Building Bazley's bound for ¹Σ⁺, ³Σ⁺ and ³Π in two electrons on charges 5/2 and 3/4 at R = 1.5 bohr

Two electrons move in the continuum around fixed point charges: X(1) and X(2) are a distance R apart, where R = 1.5. In atomic units Ĥ = h₁ + h₂ + 1/r₁₂, with h = −∇²/2 − (5/2)/r_X(1) − (3/4)/r_X(2). Energies omit the Coulomb energy among the centres, (15/8)/1.5 = 1.25. The point group is C∞v, of whose rotations about the z axis only multiples of 45° are used to sort the states. In each of the sectors ¹Σ⁺ (totally symmetric), ³Σ⁺ and ³Π (transforming like x), the levels are E₀ ≤ E₁ ≤ …, with each multiplet counted once. Which configurations carry the lower bound on E₀?

Bounds are rounded outwards (lower ones down, upper ones up). Gaps and percentages come from the printed numbers.

The states of h below −0.27 are counted by the eigenvalues above 1 of its Birman–Schwinger kernel. Expanding that in 1300 Sturmians, with a bound on the rest, shows that eigenvalue number 31 is at most 0.909, so there are only 30: 10×σ + 6×π + 3×δ + φ. Gaussian orbitals |i⟩ approximate those, and 3×π + 5×σ + δ more, marked °, allow for correlation. Bounds on their residuals prove h ≥ Σ eᵢ|i⟩⟨i| − 0.27(1 − P), where P projects on all 43. These are the main ones used below, with their radius about the centre of charge, their mean inverse distance from each kind of centre (which shows where they sit) and their e:

orbital | √⟨r²⟩ | ⟨1/r_X(1)⟩ | ⟨1/r_X(2)⟩ | e
1σ | 0.759 | 2.49 | 0.69 | −3.632
2σ | 1.66 | 0.76 | 1.14 | −1.478
1π | 1.94 | 0.69 | 0.53 | −1.152
3σ | 2.44 | 0.67 | 0.38 | −1.052
4σ | 3.2 | 0.41 | 0.45 | −0.628
5σ | 4.0 | 0.34 | 0.42 | −0.618
2π | 3.4 | 0.37 | 0.38 | −0.596
3π | 4.5 | 0.32 | 0.27 | −0.537
6σ | 5.1 | 0.31 | 0.22 | −0.501
8σ | 7.3 | 0.20 | 0.22 | −0.342
6π | 8.0 | 0.19 | 0.17 | −0.309
10σ | 8.8 | 0.18 | 0.14 | −0.293
7π° | 4.6 | 0.51 | 0.37 | −0.082
12σ° | 4.1 | 0.64 | 0.70 | −0.050
14σ° | 1.4 | 1.45 | 1.30 | 1.161
9π° | 1.3 | 1.74 | 0.65 | 1.620
15σ° | 1.2 | 3.88 | 0.64 | 2.711

Without repulsion a configuration has its bare energy, the sum of its e. A state with an electron outside P is only known to lie above −3.632 − 0.27 = −3.902, a ceiling on every bound from these orbitals. Bazley's projection restores part of the repulsion: by Cauchy–Schwarz, 1/r₁₂ is at least the operator that is (Q r₁₂ Q)⁻¹ on a set Q of configurations and 0 elsewhere, so that replacement lowers every level. A bound is set either by an eigenvalue of the matrix inside Q or by something left outside. Q starts from the lowest configuration. Each later step adds the lowest one outside if that holds the bound down, and otherwise the one that gains most at that step. The first few give a certificate: with their bare energies D on a diagonal and a rounded matrix M ≥ Q r₁₂ Q, completing squares in D + M⁻¹ − x leaves as many negative ones as there are eigenvalues below x. That is done with the exact M⁻¹ and shown rounded, without terms under 0.0005, and rounding M and x can leave it a little below the table's row for the same configurations. The conclusions use each table's last row, and not these short certificates.

¹Σ⁺ has 15·16/2 (σ⊗σ) + 9·10/2 (π⊗π) + 4·5/2 (δ⊗δ) + 1·2/2 (φ⊗φ) = 176 configurations. From above, 128 correlated Gaussians give −5.8612, which leaves 1.4028 to recover from bare (1σ)².

added to Q | its bare energy | bound set by | E₀ ≥ | recovered
(1σ)² | −3.632 − 3.632 = −7.264 | Q's matrix | −6.125 | 81.2%
1σ 3σ | −3.632 − 1.052 = −4.684 | Q's matrix | −6.103 | 82.8%
1σ 15σ° | −3.632 + 2.711 = −0.921 | Q's matrix | −6.079 | 84.5%
1σ 2σ | −3.632 − 1.478 = −5.110 | Q's matrix | −6.066 | 85.4%
1σ 12σ° | −3.632 − 0.050 = −3.682 | Q's matrix | −6.053 | 86.3%
1σ 6σ | −3.632 − 0.501 = −4.133 | Q's matrix | −6.043 | 87.0%
1σ 10σ | −3.632 − 0.293 = −3.925 | Q's matrix | −6.036 | 87.5%
all 176 |  | Q's matrix | −5.933 | 94.9%

For the first three, with x = −6.081:

rows of M | rows of M⁻¹, to four decimals | diagonal of D + M⁻¹ − x
0.879  −0.221  −0.131 | 1.1980  0.1329  0.1806 | 0.0150
−0.221  2.208  −0.159 | 0.1329  0.4730  0.0939 | 1.8700
−0.131  −0.159  0.986 | 0.1806  0.0939  1.0533 | 6.2133

The quadratic form is about 6.213(v₃ + 0.029v₁ + 0.015v₂)² + 1.869(v₂ + 0.070v₁)² + 0.0007v₁². Outside Q nothing is below 1σ 2σ at −5.110, so E₀ ≥ −6.081, against the table's −6.079.

³Σ⁺ has 15·14/2 (σ⊗σ) + 9·8/2 (π⊗π) + 4·3/2 (δ⊗δ) = 147 configurations. From above, 256 correlated Gaussians give −4.5289, which leaves 0.5811 to recover from bare 1σ 2σ.

added to Q | its bare energy | bound set by | E₀ ≥ | recovered
1σ 2σ | −3.632 − 1.478 = −5.110 | 1σ 3σ | −4.684 | 73.3%
1σ 3σ | −3.632 − 1.052 = −4.684 | Q's matrix | −4.580 | 91.2%
1σ 5σ | −3.632 − 0.618 = −4.250 | Q's matrix | −4.573 | 92.4%
2σ 3σ | −1.478 − 1.052 = −2.530 | Q's matrix | −4.569 | 93.1%
1σ 12σ° | −3.632 − 0.050 = −3.682 | Q's matrix | −4.566 | 93.6%
1σ 8σ | −3.632 − 0.342 = −3.974 | Q's matrix | −4.564 | 94.0%
1σ 14σ° | −3.632 + 1.161 = −2.471 | Q's matrix | −4.561 | 94.5%
all 147 |  | Q's matrix | −4.535 | 99.0%

For the first three, with x = −4.574:

rows of M | rows of M⁻¹, to four decimals | diagonal of D + M⁻¹ − x
1.882  −0.118  −0.403 | 0.5447  0.0247  0.0552 | 0.0087
−0.118  2.265  0.151 | 0.0247  0.4438  −0.0146 | 0.3338
−0.403  0.151  3.908 | 0.0552  −0.0146  0.2621 | 0.5861

The quadratic form is about 0.586(v₃ + 0.094v₁ − 0.025v₂)² + 0.333(v₂ + 0.078v₁)² + 0.0015v₁². Outside Q nothing is below 1σ 4σ at −4.260, so E₀ ≥ −4.574, against the table's −4.573.

³Π has 15·9 (σ⊗π) + 9·4 (π⊗δ) + 4·1 (δ⊗φ) = 175 configurations. From above, 256 correlated Gaussians give −4.2334, which leaves 0.5506 to recover from bare 1σ 1π.

added to Q | its bare energy | bound set by | E₀ ≥ | recovered
1σ 1π | −3.632 − 1.152 = −4.784 | Q's matrix | −4.274 | 92.6%
1σ 3π | −3.632 − 0.537 = −4.169 | Q's matrix | −4.268 | 93.7%
1σ 7π° | −3.632 − 0.082 = −3.714 | Q's matrix | −4.265 | 94.3%
1π 3σ | −1.152 − 1.052 = −2.204 | Q's matrix | −4.261 | 95.0%
1σ 6π | −3.632 − 0.309 = −3.941 | Q's matrix | −4.259 | 95.4%
1σ 9π° | −3.632 + 1.620 = −2.012 | Q's matrix | −4.256 | 95.9%
3σ 9π° | −1.052 + 1.620 = 0.568 | Q's matrix | −4.255 | 96.1%
all 175 |  | Q's matrix | −4.238 | 99.2%

For the first three, with x = −4.265:

rows of M | rows of M⁻¹, to four decimals | diagonal of D + M⁻¹ − x
1.959  −0.531  −0.261 | 0.5379  0.0757  0.0520 | 0.0189
−0.531  4.224  −0.656 | 0.0757  0.2542  0.0510 | 0.3502
−0.261  −0.656  3.658 | 0.0520  0.0510  0.2862 | 0.8372

The quadratic form is about 0.837(v₃ + 0.062v₁ + 0.061v₂)² + 0.347(v₂ + 0.209v₁)² + 0.0005v₁². Outside Q nothing is below 1σ 2π at −4.228, so E₀ ≥ −4.265.

Taking out of the full Q every configuration with an orbital of one symmetry lowers the bounds by:

orbitals | ¹Σ⁺ | ³Σ⁺ | ³Π
σ | 1.331 (to bare (1σ)²) | 0.575 (to bare 1σ 2σ) | 0.546 (to bare 1σ 1π)
π | 0.042 | 0.005 | 0.546 (to bare 1σ 1π)
δ | 0.001 | under 0.001 | 0.005
φ | under 0.001 | unused | under 0.001

The full bounds took 12 s. In the vector that attains each (uncertified), the slack comes from the projected repulsion and from replacing h by e. Those two parts reach from the unrounded bound up to that vector's own true energy, and so need not add up to the gap to the Gaussians' upper bound. That gap is also given relative to the ionization energy (the ion's ground energy, from a separate trial function, less this level's upper bound: −3.632 + 5.861 = 2.229 for ¹Σ⁺, −3.632 + 4.528 = 0.896 for ³Σ⁺, −3.632 + 4.233 = 0.601 for ³Π).

sector | leading weights | true − projected repulsion | ⟨h₁ + h₂⟩ − bare | gap
¹Σ⁺ | (1σ)² 0.966, 1σ 3σ 0.012, 1σ 2σ 0.011 | 1.3062 − 1.2286 = 0.0776 | 0.0046 | 0.0718 (3.2%)
³Σ⁺ | 1σ 2σ 0.958, 1σ 5σ 0.019, 1σ 3σ 0.0097 | 0.5418 − 0.5373 = 0.0045 | 0.0046 | 0.0061 (0.68%)
³Π | 1σ 1π 0.907, 1σ 3π 0.068, 1σ 2π 0.013 | 0.4867 − 0.4835 = 0.0032 | 0.0022 | 0.0046 (0.77%)